The equation of state of the Kondo lattice model on the trimerized chain

Spin-½ electrons move on an infinite one-dimensional lattice with sites A, B and C in each cell. Each site i also has a localized spin ½, labelled i′. Each cell's bonds, with the far end's cell offset in brackets, are of two types:
  α (in trimers): A–B, B–C, with t = 1
  β (between trimers): C–A(1), with t = 0.7
Each site has two bonds.

  H = −Σ_bonds t T_ij + Σ_sites J_K S_i·S_i′,

with T_ij = Σ_σ (c†_iσ c_jσ + h.c.), n_i = n_i↑ + n_i↓ and S_i the spin at i. Here J_K = 3. Let e(n) be the ground-state energy per site at n electrons per site. What do bounds on it prove about the chemical potential, the charge gap at n = 1 and phase separation?

Bounds are rounded outwards (lower ones down, upper ones up), and the lines' intercepts down. Percentages come from the printed numbers.

Lower bounds come from Anderson's argument. In a symmetry-averaged state equivalent terms have equal means, so one cell of H − μ Σ n_i has the same mean as any cluster operator h with the same total coefficient for each type of term. That mean is at least the lowest level of h over all particle numbers. The equivalent sites are A ~ C. The coefficients are optimized on the sites B0 C0 A1, and then on A0 B0 C0 A1 B1, there with T_ij and S_i·S_j allowed on further pairs, in 3 s a point. Sites are named by position, so B1 is site B of cell 1. Upper bounds are from matrix-product states of bond dimension up to 56. The gap between the two is given relative to the energy that the upper bound gains over uncorrelated sites, filled at random so as to minimize just the on-site terms.

At n = 1, with sites numbered from 1 as listed, the coefficients on three sites round to
  h = −2 T_12 − 0.7 T_23 + 6 S_2·S_2′ + 3 S_1·S_1′.
With 0, 1, 2, … electrons the lowest levels are about 0.00, −5.41, −7.505, −7.510, −7.505, −5.41, 0.00. The proved minimum gives e ≥ −7.5103/3 ≥ −2.5035.

The table's other lower bounds, including all those on 5 sites, come from separate certificates that are not shown. Unless stated otherwise, what follows uses the better lower bound in each row. Each certificate holds at every density, as a line of slope μ below e(n).
n | lower bound, 3 sites | lower bound, 5 sites | upper bound | uncorrelated sites | gap | the better bound's line
1/6 | −0.5965 | −0.5861 | −0.5768 | −0.3750 | 4.6% | −0.0001 − 3.516n
1/3 | −1.1929 | −1.1227 | −1.1091 | −0.7500 | 3.8% | −0.1107 − 3.036n
1/2 | −1.6640 | −1.5658 | −1.5421 | −1.1250 | 5.7% | −0.3738 − 2.384n
2/3 | −2.0088 | −1.9232 | −1.9015 | −1.5000 | 5.4% | −0.6839 − 1.859n
5/6 | −2.2797 | −2.2087 | −2.1838 | −1.8750 | 8.1% | −0.9062 − 1.563n
1 | −2.5035 | −2.4428 | −2.4414 | −2.2500 | 0.73% | −2.4428
7/6 | −2.2797 | −2.2087 | −2.1838 | −1.8750 | 8.1% | −4.0322 + 1.563n
Exactly, e(0) = 0 and e(2) = 0.

Since e is convex, its slopes on either side of n lie between those of any chords to a lower and a higher density. The best chords give:
  n = 1/6: μ ≥ (−0.5861 − 0)/(1/6) ≥ −3.52 and μ ≤ (−1.1091 + 0.5861)/(1/6) ≤ −3.13
  n = 1/3: μ ≥ (−1.1227 + 0.5768)/(1/6) ≥ −3.28 and μ ≤ (−1.5421 + 1.1227)/(1/6) ≤ −2.51
  n = 1/2: μ ≥ (−1.5658 + 1.1091)/(1/6) ≥ −2.75 and μ ≤ (−1.9015 + 1.5658)/(1/6) ≤ −2.01
  n = 2/3: μ ≥ (−1.9232 + 1.5421)/(1/6) ≥ −2.29 and μ ≤ (−2.1838 + 1.9232)/(1/6) ≤ −1.56
  n = 5/6: μ ≥ (−2.2087 + 1.9015)/(1/6) ≥ −1.85 and μ ≤ (−2.4414 + 2.2087)/(1/6) ≤ −1.39
  n = 1: μ ≥ (−2.4428 + 2.1838)/(1/6) ≥ −1.56 and μ ≤ (−2.1838 + 2.4428)/(1/6) ≤ 1.56
  n = 7/6: μ ≥ (−2.2087 + 2.4414)/(1/6) ≥ 1.39 and μ ≤ (0 + 2.2087)/(5/6) ≤ 2.66
The charge gap at n = 1, the jump of the slope, is at most 1.56 + 1.56 = 3.12. Chords cannot show that it is positive.

If two densities coexist, e is linear between them. That rules out these pairs, and any that enclose them:
  0 and 1/3: mixed with weights 1/2 and 1/2, they have energy at least −0.5614, but e(1/6) ≤ −0.5768;
  1/6 and 1/2: mixed with weights 1/2 and 1/2, they have energy at least −1.0760, but e(1/3) ≤ −1.1091;
  1/3 and 2/3: mixed with weights 1/2 and 1/2, they have energy at least −1.5230, but e(1/2) ≤ −1.5421;
  1/2 and 5/6: mixed with weights 1/2 and 1/2, they have energy at least −1.8873, but e(2/3) ≤ −1.9015;
  2/3 and 1: mixed with weights 1/2 and 1/2, they have energy at least −2.1830, but e(5/6) ≤ −2.1838;
  5/6 and 7/6: mixed with weights 1/2 and 1/2, they have energy at least −2.2087, but e(1) ≤ −2.4414;
  1 and 2: mixed with weights 5/6 and 1/6, they have energy at least −2.0357, but e(7/6) ≤ −2.1838.

At a given μ the density minimizes e − μn. A line a + sn and a trial value Φ of e − μn then require a + (s − μ)n ≤ Φ.
  At μ = −2.5 the state with n = 1/2 reaches −0.2921, so n ≥ (−0.2921 + 0.1107)/(−3.036 + 2.5) ≥ 0.33 and n ≤ (−0.2921 + 0.6839)/(−1.859 + 2.5) ≤ 0.62.
  At μ = −1.5 the state with n = 1 reaches −0.9414, so n ≥ (−0.9414 + 0.6839)/(−1.859 + 1.5) ≥ 0.71 and n ≤ (−0.9414 + 2.4428)/(0 + 1.5) ≤ 1.01.
  At μ = −0.5 the state with n = 1 reaches −1.9414, so n ≥ (−1.9414 + 0.9062)/(−1.563 + 0.5) ≥ 0.97 and n ≤ (−1.9414 + 2.4428)/(0 + 0.5) ≤ 1.01.
  At μ = 0.5 the state with n = 1 reaches −2.9414, so n ≥ (−2.9414 + 2.4428)/(0 − 0.5) ≥ 0.99 and n ≤ (−2.9414 + 4.0322)/(1.563 − 0.5) ≤ 1.03.